Matching powers in a factorization for a four-term power-law potential in three dimensions

A particle in three dimensions has H = −∇² + V with V = 4r⁴ + 6r² − 12r − 6/r (ħ²/2m = 1). E₀ is its lowest energy with angular momentum ℓ = 1. Choose the factorization so as to cancel as much of V as possible. Does it give E₀ exactly?

Bounds are rounded outwards (lower ones down, upper ones up). Percentages come from the rounded numbers as printed.

Writing ψ = rYf(r), with Y a spherical harmonic, makes f a radial function in 5 dimensions, with ∇²f = f″ + 4f′/r and weight r⁴.

For real W(r), integrating ‖f′ + Wf‖² by parts gives H = A†A + U, with A = d/dr + W and U = V + div W − W², where div W = W′ + 4W/r (it is enough to treat f that vanish near r = 0). As A†A ≥ 0, E₀ ≥ inf U, and a number lies under U if the difference can be written with no negative term. Take W = ar² + br + k, and cancel the coefficients in U of
  r⁴: 4 − a² = 0, take a = 2
  r³: −2ab = −4b = 0, so b = 0
  r²: −2ak − b² + 6 = 6 − 4k = 0, so k = 3/2

With W = 2r² + 3/2,
  div W = 12r + 6/r and W² = 4r⁴ + 6r² + 9/4
  U = −9/4
is constant. A annihilates χ = exp(−∫W), and χ = e^(−2r³/3 − 3r/2) has finite energy. So E₀ = −9/4 exactly.

For comparison: the state f = e^(−a²r²/2) has ⟨rⁿ⁺²⟩/⟨rⁿ⟩ = (n + 5)/(2a²) and ⟨r⟩ = 8/(3√π·a), and kinetic energy 5a²/2. So ⟨H⟩ = 5a²/2 + 35/a⁴ + 15/a² − 32/(√π·a) − 8a/√π, which has a minimum near a = 1.90, and a = 11/6 gives E₀ ≤ 605/72 + 45360/14641 + 540/121 − 192/(11√π) − 44/(3√π) < −2.158. That is too high by 1.0% of the kinetic energy (9.07).